The one-dimensional soft-Coulomb model of [He–H–H]⁺

Three electrons on a continuous line repel by w(r) = 1/√(r² + 1), in atomic units. Fixed nuclei of charges 2, 1 and 1 at x = −2.25, 0.25 and 2.25 attract each with v(x) = −2/√((x + 2.25)² + 1) − 1/√((x − 0.25)² + 1) − 1/√((x − 2.25)² + 1). E is the lowest doublet. Nuclear repulsion is not included.

Bounds, including those on v and orbital energies, are rounded outwards (lower ones down, upper ones up). Gaps come from the printed numbers.

Cutting the line at ±10 with Neumann conditions can only lower E, and v ≥ −0.435 outside. With one, two or three electrons out there, their repulsion dropped and the rest bounded as below, the energy is at least −3.752 − 0.435 = −4.187, −2.176 − 2 × 0.435 = −3.046 or −3 × 0.435 = −1.305. So a lower bound for |x| < 10 holds on the whole line, up to −4.187.

At the nuclei, v(−2.25) = −2 − 1/√7.25 − 1/√21.25 = −2.588, v(0.25) = −2/√7.25 − 1 − 1/√5 = −2.190 and v(2.25) = −2/√21.25 − 1/√5 − 1 = −1.881. Inside the cuts, orbitals 1 to 4 have energies of at least −2.176, −1.818, −1.415, −1.058. Dropping w gives E ≥ −2 × 2.176 − 1.818 = −6.170.

A preliminary trial state gives E ≤ −4.75. Bazley's inequality w ≥ P[P(w + c)⁻¹P]⁻¹P − c holds for any projection P and shift c > 0. If P keeps the orbital products with energy under the cutoff −4.75 + 3c, all others stay at or above −4.75, and a finite matrix gives the bound. Projected singly, the pairs in the orbitals (1,1,2), even or odd under exchange, would trade means for harmonic means:
pair | number | ⟨w⟩ | 1/⟨1/(w + 0.2)⟩ − 0.2
(1,1) even | 1 | 0.686 | 0.618
(1,2) odd | 1.5 | 0.491 − 0.110 ≈ 0.381 | 0.348
(1,2) even | 0.5 | 0.491 + 0.110 ≈ 0.601 | 0.511
First order is about −6.170 + 0.686 + 1.5 × 0.381 + 0.5 × 0.601 ≈ −4.612. The cutoff −4.15 keeps 40 doublets and gives −4.763. The best trial state's main configurations in the first eight orbitals have these uncertified weights.
orbitals | energy | in that matrix's lowest state | in the best trial state
(1,1,2) | −2 × 2.176 − 1.818 = −6.170 | 0.7940 | 0.7854
(1,1,3) | −2 × 2.176 − 1.415 = −5.767 | 0.1278 | 0.1296
(1,2,3) | −2.176 − 1.818 − 1.415 = −5.409 | 0.0319 | 0.0323
(1,1,4) | −2 × 2.176 − 1.058 = −5.410 | 0.0298 | 0.0314
(1,2,4) | −2.176 − 1.818 − 1.058 = −5.052 | 0.0065 | 0.0072
(2,2,3) | −2 × 1.818 − 1.415 = −5.051 | 0.0038 | 0.0044
(2,3,3) | −1.818 − 2 × 1.415 = −4.648 | 0.0018 | 0.0025
all others | – | 0.0044 | 0.0072

Rayleigh–Ritz with walls at ±10 gives upper bounds, and gaps are relative to w's effect, 1.41.
c | cutoff | Neumann states | lower | upper | gap | time
0.2 | −4.15 | 40 | −4.763 | −4.750 | 0.92% | 40 ms
0.5 | −3.25 | 114 | −4.7575 | −4.7539 | 0.26% | 60 ms
1 | −1.75 | 404 | −4.75569 | −4.75483 | 0.061% | 0.15 s
2 | 1.25 | 1518 | −4.75517 | −4.75504 | 0.0092% | 1.5 s
So −4.75517 ≤ E ≤ −4.75504. Removing electrons in turn (the least spin is lowest, by Lieb–Mattis) leaves [He–H–H]²⁺ in [−3.75119, −3.75118], costing 1.00385 to 1.00399, then [He–H–H]³⁺ in [−2.17502, −2.17501], costing 1.57616 to 1.57618.

Moving the three nuclei gives:
spacings | nuclear repulsion | that plus E
1.5, 1 | w(1) + 2w(1.5) + 2w(2.5) = 2.5593 | [−2.96973, −2.96925]
2, 1.5 | w(1.5) + 2w(2) + 2w(3.5) = 1.9986 | [−3.1052, −3.1041]
2.5, 2 | w(2) + 2w(2.5) + 2w(4.5) = 1.623856 | [−3.13132, −3.13118]
3, 2.5 | w(2.5) + 2w(3) + 2w(5.5) = 1.3616 | [−3.11494, −3.11413]
4, 3.5 | w(3.5) + 2w(4) + 2w(7.5) = 1.0241 | [−3.0471, −3.0451]
So along this path the total has a local minimum between (2, 1.5) and (3, 2.5).